Energy bounds for the spin-1 Heisenberg chain with bonds from the substitution A → AAB, B → AA

An infinite chain has spins Sₙ of length 1 (ħ = 1). A bond of type A adds 0.75 Sₙ·Sₙ₊₁ to H, and one of type B adds Sₙ·Sₙ₊₁. Each site adds 0.5 (Sᶻₙ)². The letters are those of the infinite word that A → AAB, B → AA generates. Bound the ground-state energy per site, e.

Bounds are rounded outwards (lower ones down, upper ones up). Gaps come from the printed bounds.

The word begins AABAABAAAABAABAAAABAABAA. The letter counts transform by [[2, 2], [1, 0]], with leading eigenvalue 1 + √3, so A and B have frequencies −1 + √3 and 2 − √3. Counting longer words in the substituted ones gives theirs likewise. Share each term equally among the windows of three spins that hold it. H is the sum of the windows' operators, so e is at least the mean of their lowest levels.

bonds | frequency | operator | lowest level
AA | −3 + 2√3 | 0.375 S₁·S₂ + 0.375 S₂·S₃ + (1/6) (Sᶻ₁)² + (1/6) (Sᶻ₂)² + (1/6) (Sᶻ₃)² | −0.8972
AB | 2 − √3 | 0.375 S₁·S₂ + 0.5 S₂·S₃ + (1/6) (Sᶻ₁)² + (1/6) (Sᶻ₂)² + (1/6) (Sᶻ₃)² | −1.0908
BA | 2 − √3 | 0.5 S₁·S₂ + 0.375 S₂·S₃ + (1/6) (Sᶻ₁)² + (1/6) (Sᶻ₂)² + (1/6) (Sᶻ₃)² | −1.0908

So e ≥ −1.0010.

On four spins equal shares give −0.9753. Shares may depend on the word, if they still add up along the chain. These optimized and rounded ones do better:

bonds | frequency | operator | lowest level
AAA | −5 + 3√3 | 0.2 S₁·S₂ + 0.4 S₂·S₃ + 0.15 S₃·S₄ + 0.2 (Sᶻ₂)² + 0.3 (Sᶻ₃)² | −0.8340
AAB | 2 − √3 | 0.2 S₁·S₂ + 0.4 S₂·S₃ + 0.2 S₃·S₄ + 0.2 (Sᶻ₂)² + 0.2 (Sᶻ₃)² | −0.9571
ABA | 2 − √3 | 0.2 S₁·S₂ + 0.6 S₂·S₃ + 0.25 S₃·S₄ + 0.3 (Sᶻ₂)² + 0.3 (Sᶻ₃)² | −1.2244
BAA | 2 − √3 | 0.2 S₁·S₂ + 0.3 S₂·S₃ + 0.15 S₃·S₄ + 0.2 (Sᶻ₂)² + 0.3 (Sᶻ₃)² | −0.6910

So e ≥ −0.9333.

From above, cut the chain into blocks in symmetrized ground states, so that cut bonds average to zero. For example, open blocks have ground energies −0.943 for A, −1.414 for B, −2.379 for AAA, −2.793 for AAB and −2.692 for ABA. Optimized cuts give e ≤ −0.534 for blocks of up to 2 spins, −0.685 for 4, −0.733 for 6, −0.767 for 8 and −0.780 for 10. With up to six, the main blocks are AAABA (29% of the spins), BAAA (24%) and BAAB (24%). After 7 substitutions A and B become blocks of 1224 and 896 spins that tile the chain with the frequencies of A and B. On them, matrix-product states of bond dimension 16 have energies of at most −1041.91 and −762.70, so the mean energy over the mean length gives e ≤ −0.851.

In the optimized lower bounds below, each window may pass to the next any operator on their common spins, which can beat the shares printed above. A gap is the distance to −0.851, as a fraction of that bound's depth below the infinite-temperature energy of 1/3.

spins | words | equal shares | gap | optimized | gap | time
3 | 3 | −1.0010 | 13% | −0.954 | 8.7% | 0.3 s
4 | 4 | −0.9753 | 10% | −0.931 | 6.8% | 0.7 s
5 | 6 | −0.933 | 6.9% | −0.891 | 3.4% | 6 s

Hence −0.891 ≤ e ≤ −0.851. The lower bound comes from the optimized windows of five spins in this table, by a separate certificate that is not printed.